Which solvable potential comes closest to a sum of two powers in two dimensions?

In the continuum in two dimensions, H = −∇² + V(r) (ħ = 1, mass ½), with V(r) = r^(3/2) − 4/r. With n radial nodes, bound the levels (n = 0, |m| = 1), (n = 0, |m| = 2), (n = 1, |m| = 1) and (n = 2, m = 0) by pointwise comparison with solvable potentials. Errors, in brackets, are relative to the kinetic energy.

Bounds are rounded outwards (lower ones down, upper ones up). Errors and the gap come from the printed numbers.

Let U be V plus the centrifugal term. If U − W ≥ c everywhere, min–max puts each level above c plus W's level, and U − W ≤ c puts it below. Each c is proved in interval arithmetic, for rounded parameters. Only some of the forms tried are listed. On each side the last is the best, leaving aside any that barely improves on a simpler one. Errors are measured from the middle of the node count's interval.

For n = 0, |m| = 1, U = r^(3/2) − 4/r + 0.75/r², and a validated node count gives −0.3517 < E < −0.3516, with a kinetic energy near 3.27.
- The Coulomb form, W = s(s − 1)/r² − b/r, has the level −b²/(2n + 2s)². With s = 1.5 and b = 5.12: W = 0.75/r² − 5.12/r and U − W ≥ 2.098, tightest at r ≈ 0.89. Adding −(5.12/3)² ≈ −2.913 gives E ≥ −0.82 (14%).
- The Pöschl–Teller form, W = α²s(s − 1)/sinh²(αr) − α²b(b + 1) sech²(αr), has the level −α²(b − s − 2n)² if b > s + 2n. With α = 0.95, s = 1.07 and b = 2.42: W = 0.06759725/sinh²(0.95r) − 7.469451 sech²(0.95r) and U − W ≥ 0.97, tightest at r ≈ 0.39 and 1.3. Adding −(0.95·1.35)² ≈ −1.645 gives E ≥ −0.68 (10%).
- From below, the search found no gain from moving s away from 1.5 in the Coulomb form.
- The oscillator form, W = s(s − 1)/r² + b²r², has the level b(4n + 2s + 1). With s = 1.5 and b = 1.34: W = 0.75/r² + 1.7956r² and U − W ≤ −4.603, tightest at r ≈ 1.2. Adding 1.34·4 ≈ 5.360 gives E ≤ 0.76 (34%).
- The trigonometric Rosen–Morse form, W = s(s − 1)α²/sin²(αr) − bα cot(αr), has the level −b²/(2n + 2s)² + α²(n + s)² inside a wall at π/α. With α = 0.9, s = 1.51 and b = 4.08: W = 0.623781/sin²(0.9r) − 3.672 cot(0.9r) and U − W ≤ −0.3262, tightest at r ≈ 0.36 and 1.4. Adding 1.359² − (4.08/3.02)² ≈ 0.0217 gives E ≤ −0.304 (1.5%).
- From above, the search found no gain from moving s away from 1.5 in the oscillator form.
The gap is 11%. This is how far the two best curves lie from U:
r | 0.3 | 0.58 | 1 | 1.5 | 2.2
probability inside r | 2% | 15% | 50% | 83% | 98%
Pöschl–Teller, below | 0.278 | 0.196 | 0.106 | 0.061 | 1.069
trigonometric Rosen–Morse, above | 0.009 | 0.025 | 0.026 | 0.001 | 0.407

For n = 0, |m| = 2, U = r^(3/2) − 4/r + 3.75/r², and a validated node count gives 2.5003 < E < 2.5004, with a kinetic energy near 3.03.
- Coulomb, with s = 2.5 and b = 8.25: W = 3.75/r² − 8.25/r and U − W ≥ 4.67, tightest at r ≈ 1.5. Adding −(8.25/5)² ≈ −2.723 gives E ≥ 1.94 (18%).
- Pöschl–Teller, with α = 0.34, s = 2.02 and b = 9.05: W = 0.23818224/sinh²(0.34r) − 10.514109 sech²(0.34r) and U − W ≥ 8.1535, tightest at r ≈ 0.98 and 2.2. Adding −(0.34·7.03)² ≈ −5.7131 gives E ≥ 2.440 (2.0%).
- Oscillator, with s = 2.5 and b = 0.971: W = 3.75/r² + 0.942841r² and U − W ≤ −2.858, tightest at r ≈ 1.7. Adding 0.971·6 ≈ 5.826 gives E ≤ 2.97 (16%).
- Trigonometric Rosen–Morse, with α = 0.64, s = 2.77 and b = 6.68: W = 2.00822784/sin²(0.64r) − 4.2752 cot(0.64r) and U − W ≤ 0.8612, tightest at r ≈ 1.0 and 2.1. Adding 1.7728² − (6.68/5.54)² ≈ 1.6889 gives E ≤ 2.551 (1.7%).

For n = 1, |m| = 1, U = r^(3/2) − 4/r + 0.75/r², and a validated node count gives 3.454 < E < 3.455, with a kinetic energy near 3.70.
- Coulomb, with s = 1.5 and b = 8.27: W = 0.75/r² − 8.27/r and U − W ≥ 4.683, tightest at r ≈ 1.5. Adding −(8.27/5)² ≈ −2.736 gives E ≥ 1.94 (41%).
- Pöschl–Teller, with α = 0.51, s = 1 and b = 5.98: W = −10.85667804 sech²(0.51r) and U − W ≥ 5.353, tightest at r ≈ 0.39 and 2.3. Adding −(0.51·2.98)² ≈ −2.310 gives E ≥ 3.04 (11%).
- Oscillator, with s = 1.5 and b = 0.83: W = 0.75/r² + 0.6889r² and U − W ≤ −1.889, tightest at r ≈ 2.2. Adding 0.83·8 ≈ 6.640 gives E ≤ 4.76 (35%).
- Trigonometric Rosen–Morse, with α = 0.72, s = 1.63 and b = 5.21: W = 0.53234496/sin²(0.72r) − 3.7512 cot(0.72r) and U − W ≤ 1.042, tightest at r ≈ 0.46 and 2.4. Adding 1.8936² − (5.21/5.26)² ≈ 2.605 gives E ≤ 3.65 (5.3%).

For n = 2, m = 0, U = r^(3/2) − 4/r − 0.25/r², and a validated node count gives 3.932 < E < 3.933, with a kinetic energy near 4.21.
- Coulomb, with s = 0.5 and b = 8.21: W = −0.25/r² − 8.21/r and U − W ≥ 4.643, tightest at r ≈ 1.5. Adding −(8.21/5)² ≈ −2.696 gives E ≥ 1.94 (47%).
- Oscillator, with s = 0.5 and b = 0.766: W = −0.25/r² + 0.586756r² and U − W ≤ −1.311, tightest at r ≈ 2.6. Adding 0.766·10 ≈ 7.660 gives E ≤ 6.35 (57%).
- Trigonometric Rosen–Morse, with α = 0.69, s = 1 and b = 5.38: W = −3.7122 cot(0.69r) and U − W ≤ 1.827, tightest at r ≈ 0.36 and 2.9. Adding 2.07² − (5.38/6)² ≈ 3.481 gives E ≤ 5.31 (33%).

By these comparisons, the step from (n = 0, |m| = 2) up to (n = 1, |m| = 1) is between 0.48 and 1.21, which proves their order.